Partition function of an Ising spin glass on a wheel of 10 spokes

Spins σ = ±1 on sites a to k have H = −ΣJσσ′ over 20 bonds.
J = 1: aj, ak, bk, de, gh, hi, ij, jk
J = −1: ab, ac, ad, ae, af, ag, ah, ai, bc, cd, ef, fg
Bound ln Z at kT = 2.

Bounds are rounded outwards (lower ones down, upper ones up), and the gaps between them come from the printed numbers.

As a trial state, keep only the tree ae, ah, ak, bc, cd, de, fg, gh, hi, jk. Correlations multiply along it, with t = tanh(1/2) = 0.4621, so the other bonds' J⟨σσ⟩ are: ab via edc, t⁴; ac via ed, −t³; ad via e, t²; af via hg, −t³; ag via h, t²; ai via h, t²; aj via k, t²; bk via cdea, −t⁵; ef via ahg, t⁴; ij via hak, −t⁴. Gibbs–Bogoliubov adds (4t² − 2t³ + t⁴ − t⁵)/T to 11 ln 2 + 10 ln cosh(1/2), so ln Z ≥ 9.166. Retuning the tree's correlations gives 9.333, with ah moving most, to −0.77.

If a random tree contains each bond with probability ρ, then H is the mean of tree models with couplings J/ρ, and convexity bounds ln Z from above. With the two trees
ad, ae, af, ah, bc, bk, cd, gh, ij, jk
ab, ac, ag, ai, aj, ak, de, ef, fg, hi
equally likely, ln Z ≤ 11 ln 2 + 10 ln cosh(1) ≤ 11.963. Over all 15,125 spanning trees, ρ is the effective resistance: 123/275 on ab, ac, ad, ae, af, ag, ah, ai, aj, ak; 152/275 on bc, bk, cd, de, ef, fg, gh, hi, ij, jk. That gives 11.986.

Any n sites can hold Σρ ≤ n − 1, and within that limit the best ρ evens out |J|/ρ. The densest part is the whole graph, with Σ|J| = 20 for ten tree bonds. So ln Z ≤ 11 ln 2 + 10 ln cosh(1) ≤ 11.963, whatever the signs.

Splitting Z by the relative signs of some spins merges them into one, which feels the sum of their fields. Each line bounds one branch's ln Z with its own best ρ, after any constant ΣJσσ′/T among the merged spins.
a = b: field −2c − d − e − f − g − h − i + j + 2k; −1/2 + 10 ln 2 + 9 ln cosh(19/18) ≤ 10.722
a = −b: field −d − e − f − g − h − i + j; 1/2 + 10 ln 2 + 7 ln cosh(13/14) + 2 ln cosh(1/2) ≤ 10.336
a = b = f: field −2c − d − 2e − 2g − h − i + j + 2k; −1 + 9 ln 2 + 3 ln cosh(7/6) + 5 ln cosh(11/10) ≤ 9.4963
a = b = −f: field −2c − d − h − i + j + 2k; 9 ln 2 + 6 ln cosh(1) + 2 ln cosh(1/2) ≤ 9.0813
a = −b = f: field −d − 2e − 2g − h − i + j; 9 ln 2 + 6 ln cosh(1) + 2 ln cosh(1/2) ≤ 9.0813
a = −b = −f: field −d − h − i + j; 1 + 9 ln 2 + 3 ln cosh(5/6) + 5 ln cosh(1/2) ≤ 8.7785
a = b = f = i: field −2c − d − 2e − 2g + 2j + 2k; −3/2 + 8 ln 2 + 2 ln cosh(5/4) + 3 ln cosh(7/6) + ln cosh(1) + ln cosh(1/2) ≤ 7.569
a = b = f = −i: field −2c − d − 2e − 2g − 2h + 2k; −1/2 + 8 ln 2 + 2 ln cosh(5/4) + 3 ln cosh(7/6) + ln cosh(1) + ln cosh(1/2) ≤ 8.569
a = b = −f = i: field −2c − d + 2j + 2k; −1/2 + 8 ln 2 + 2 ln cosh(5/4) + 2 ln cosh(1) + 2 ln cosh(1/2) ≤ 7.425
a = b = −f = −i: field −2c − d − 2h + 2k; 1/2 + 8 ln 2 + 4 ln cosh(1) + 3 ln cosh(1/2) ≤ 8.141
a = −b = f = i: field −d − 2e − 2g + 2j; −1/2 + 8 ln 2 + 4 ln cosh(1) + 3 ln cosh(1/2) ≤ 7.141
a = −b = f = −i: field −d − 2e − 2g − 2h; 1/2 + 8 ln 2 + 2 ln cosh(5/4) + 2 ln cosh(1) + 2 ln cosh(1/2) ≤ 8.425
a = −b = −f = i: field −d + 2j; 1/2 + 8 ln 2 + ln cosh(1) + 5 ln cosh(1/2) ≤ 7.080
a = −b = −f = −i: field −d − 2h; 3/2 + 8 ln 2 + ln cosh(1) + 5 ln cosh(1/2) ≤ 8.080
The table sums Z over these branches and those of further splits, giving each its own retuned tree for the lower bound. The spins are picked greedily for the upper bound, in an untimed search. Gaps are relative to ln Z − 11 ln 2, which by enumeration is 2.118.
spins merged | ln Z ≥ | ln Z ≤ | gap | time
ab | 9.489 | 11.241 | 83% | 0.09 s
abf | 9.615 | 10.529 | 43% | 0.2 s
abfi | 9.708 | 10.024 | 15% | 0.2 s
abfid | 9.737 | 9.768 | 1.5% | 0.2 s
abfidg | 9.741 | 9.749 | 0.38% | 0.2 s
abfidgj | 9.742 | 9.743 | 0.047% | 0.1 s

Of ten rings of 3 bonds, abc, abk, acd, aef, afg and aij are frustrated; of ten rings of 4 bonds, abkj, acde, adef, afgh, ahij and aijk are frustrated. Enumeration gives the levels −12 (×6), −10 (×26), −8 (×74), −6 (×168), … and ln Z = 9.743. Bethe's choice ρ = 1 gives 10.027, which the bounds already show to be too high. At other temperatures, without branching, ln Z is bounded as follows.
T | tree ≥ | exact | reweighted ≤
8 | 7.71 | 7.78 | 7.94
4 | 8.00 | 8.21 | 8.83
1 | 14.05 | 14.43 | 20.88
1/2 | 25.47 | 25.87 | 40.70